Certified correlations of a spin-(½, 5/2, ½, 1) Heisenberg branched chain with four sites and two pendant spins per cell

Each cell n ∈ ℤ has spins aₙ, bₙ, cₙ and dₙ of lengths ½, 5/2, ½ and 1 (ħ = 1), and

H = Σₙ [aₙ·bₙ + bₙ·cₙ + bₙ·dₙ + dₙ·bₙ₊₁].

Bound the mean of O = bₙ·bₙ₊₁, averaged over n, in every ground state, and then other correlations.

Bounds are rounded outwards (lower ones down, upper ones up). Widths come from the printed bounds.

The spectrum of O runs from −8.75 to 6.25. A matrix-product state of bond dimension χ = 48 has energy at most U = −9.0992 per cell. A ground state of H is a trial state for H + tΣₙO, so if that operator's energy is at least L(t), then t⟨O⟩ ≥ L(t) − U.

For t = 0.25, that operator is the sum of the translates of

K = a₂·b₂ + b₁·c₁ + b₁·d₁ + d₁·b₂ + 0.25 b₁·b₂.

The lowest sectors of K begin at −8.049 for total spin 1, −8.173 for 2 and −7.976 for 3. So ⟨O⟩ ≥ (−8.173 + 9.0992)/0.25 ≥ 3.704.

Averaged over translations, any state's density matrix on the consecutive sites a₁, b₁, c₁, d₁, a₂, b₂, c₂, d₂ (written a₁…d₂) has equal marginals on its first and last four spins. Minimizing the energy over all such matrices, at round values of t picked with hindsight from the optimization below, gives:

t | L(t) | ⟨O⟩
−5 | −40.278 | ≤ 6.236
−2 | −21.561 | ≤ 6.231
−1 | −15.350 | ≤ 6.251
0.1 | −8.7360 | ≥ 3.632
0.2 | −8.2291 | ≥ 4.350
0.5 | −8.777 | ≥ 0.644

With t optimized for each side, and shown rounded, the interval closes as follows. Each row rests on separate certificates, which are not printed. Widths are fractions of the operator's spectral range.

best cluster tried of each length, by L(0) | L(0) | best t (lower, upper) | ⟨O⟩ | width | time
b₁…b₂ | −9.377 | 0.2128, −4.9 | 4.336 to 6.241 | 13% | 0.2 s
a₁…b₂ | −9.326 | 0.2219, −3.2 | 4.359 to 6.236 | 13% | 0.4 s
a₁…c₂ | −9.290 | 0.2257, −2.23 | 4.363 to 6.231 | 12% | 0.7 s
a₁…d₂ | −9.290 | 0.222, −2.24 | 4.370 to 6.231 | 12% | 2 s

Without any U, a₁…d₂ allows −8.75 to 6.25; with U = −7.49999 (χ = 1), −2.150 to 6.25; with U = −8.759 (χ = 2), 2.879 to 6.25; with U = −9.04 (χ = 4), 4.107 to 6.248.

The same method bounds other means. The last two columns, from the density matrix that gives L(0) and from the trial state, are uncertified.

operator | spectral range | proved on a₁…d₂ | width | at L(0) | trial state
aₙ·bₙ | 3 | −1.75 to −1.448 | 10% | −1.703 | −1.694
bₙ·dₙ | 6 | −3.284 to −2.389 | 15% | −2.942 | −2.855
cₙ·dₙ | 1.5 | 0.331 to 0.5 | 11% | 0.471 | 0.457
aₙ·cₙ | 1 | 0.192 to 0.25 | 5.8% | 0.250 | 0.250
cₙ·aₙ₊₁ | 1 | 0.055 to 0.249 | 19% | 0.195 | 0.171
bₙ·aₙ₊₁ | 3 | −1.524 to −0.484 | 35% | −1.100 | −0.950
bₙ·bₙ₊₁ | 15 | 4.370 to 6.231 | 12% | 5.681 | 5.021
dₙ·dₙ₊₁ | 3 | 0.672 to 1 | 11% | 1.000 | 0.834
cₙ·dₙ₊₁ | 1.5 | 0.091 to 0.5 | 27% | 0.471 | 0.325

These averages over n have consequences. The spins aₙ and bₙ are entangled for at least some n, as −1.448 < −1.25, the limit for separable states.